A correlation in the spin-1 Ising antiferromagnet in a field on the medial martini lattice

The infinite medial martini lattice has sites A to F in each cell (x,y). The bonds are A–B, A–C, A–E(1,−1), A–F(0,−1), B–C, B–D, B–E, C–D, C–F, D–E, D–F, E–F(−1,0) and their translates, where a bare letter means cell 0. Each site has a spin σ = +1, 0 or −1. The Boltzmann weight has a factor (3/4)^(σᵢσⱼ) for each bond and 3^σᵢ for each site. Bound ⟨σᵢσⱼ⟩ on sites C and F, averaged over the lattice's symmetries, in any periodic Gibbs state.

Bounds are rounded outwards (lower ones down, upper ones up), and the gaps between them come from the printed numbers.

Averaging over lattice symmetries keeps a state Gibbs. In a Gibbs state any finite set of free sites has Boltzmann probabilities given its boundary (the Dobrushin–Lanford–Ruelle equations), but the boundary's distribution is unknown. So any quantity's average lies between its least and greatest conditional mean, and terms that average to zero by symmetry may be added to it first. The tables give these conditional means, with one boundary state for each distinct row of means, and in each ⟨X⟩ is the wanted average.

Let site 0 = A be free, with the boundary 1 = B, 2 = C, 3 = E(1,−1), 4 = F(0,−1). Take X = (σ₀σ₁ + σ₀σ₂)/2, Y = σ₀ and V = (σ₃ + σ₄)/2. By symmetry ⟨Y⟩ = ⟨V⟩.
boundary | odds +:0:− | X | Y | V | X + (1/6)(Y − V) | X − (2/9)(Y − V)
++++ | 59049:62208:65536 | −0.0347 | −0.0347 | 1 | −0.207 | 0.195
+++0 | 6561:5184:4096 | 0.1556 | 0.1556 | 1/2 | 0.098 | 0.232
+++− | 729:432:256 | 0.3338 | 0.3338 | 0 | 0.389 | 0.260
++0− | 81:36:16 | 65/133 | 65/133 | −1/2 | 0.654 | 46/171
++−− | 9:3:1 | 8/13 | 8/13 | −1 | 0.885 | 0.256
+0++ | 6561:5184:4096 | 0.0778 | 0.1556 | 1 | −0.063 | 0.265
+0+0 | 729:432:256 | 0.167 | 0.334 | 1/2 | 0.139 | 0.204
+0+− | 81:36:16 | 65/266 | 65/133 | 0 | 0.326 | 0.136
+00− | 9:3:1 | 4/13 | 8/13 | −1/2 | 0.494 | 0.060
+0−− | 16:4:1 | 5/14 | 5/7 | −1 | 0.643 | −0.024
+−++ | 729:432:256 | 0 | 0.334 | 1 | −0.111 | 0.148
+−+0 | 81:36:16 | 0 | 65/133 | 1/2 | −0.002 | 0.003
+−+− | 9:3:1 | 0 | 8/13 | 0 | 0.103 | −0.137
+−0− | 16:4:1 | 0 | 5/7 | −1/2 | 0.202 | −0.270
+−−− | 256:48:9 | 0 | 247/313 | −1 | 0.298 | −0.398
0−++ | 81:36:16 | −65/266 | 65/133 | 1 | −0.330 | −0.131
0−+0 | 9:3:1 | −4/13 | 8/13 | 1/2 | −0.288 | −0.333
0−+− | 16:4:1 | −5/14 | 5/7 | 0 | −0.238 | −0.516
0−0− | 256:48:9 | −0.395 | 247/313 | −1/2 | −0.180 | −0.681
0−−− | 4096:576:81 | −0.422 | 0.845 | −1 | −0.115 | −0.832
−−++ | 9:3:1 | −8/13 | 8/13 | 1 | −53/78 | −0.530
−−+0 | 16:4:1 | −5/7 | 5/7 | 1/2 | −0.679 | −0.762
−−+− | 256:48:9 | −0.78914 | 247/313 | 0 | −0.658 | −0.965
−−0− | 4096:576:81 | −0.845 | 0.845 | −1/2 | −0.621 | −1.144
−−−− | 65536:6912:729 | −0.8856 | 0.8856 | −1 | −0.571 | −1.305
X + (1/6)(Y − V) is least at −−++, so ⟨X⟩ ≥ −53/78. X − (2/9)(Y − V) is greatest at ++0−, so ⟨X⟩ ≤ 46/171.

Using every such identity gives a linear program for the boundary states' probabilities. Each row below adds one set of free sites, which replaces any that it contains. Gaps are relative to |⟨σᵢσⱼ⟩|, which is 0.0700 at the last row's midpoint.
region added | unknowns | ⟨σᵢσⱼ⟩ ≥ | ⟨σᵢσⱼ⟩ ≤ | gap | time
each single site | 90 | 0.007 | 0.132 | 179% | 0.02 s
B, C | 99 | 0.012 | 0.114 | 146% | 0.02 s
A, B | 297 | 0.062 | 0.080 | 26% | 0.1 s
E(1,−1), A | 432 | 0.063 | 0.079 | 23% | 0.2 s
B, C, D | 388 | 0.063 | 0.079 | 23% | 0.1 s
A, B, C | 280 | 0.064 | 0.079 | 21% | 0.07 s
A, B, C, D | 180 | 0.064 | 0.079 | 21% | 0.04 s
A, B, C, D, E | 270 | 0.0682 | 0.0725 | 6.1% | 0.2 s
A, B, C, D, E, F | 273 | 0.0682 | 0.0717 | 5.0% | 0.5 s

In row 7, the range is [−0.020, 0.310] from one region and its own symmetries alone, [0.053, 0.079] with identities between single sites and [0.063, 0.079] with those between pairs. With the weight (3/4)^(σᵢσⱼ) changed to w^(σᵢσⱼ), row 7 gives [−0.282, −0.214] at w = 2/5, [−0.096, −0.059] at w = 3/5, [0.162, 0.168] at w = 5/6 and [0.258, 0.260] at w = 10/11.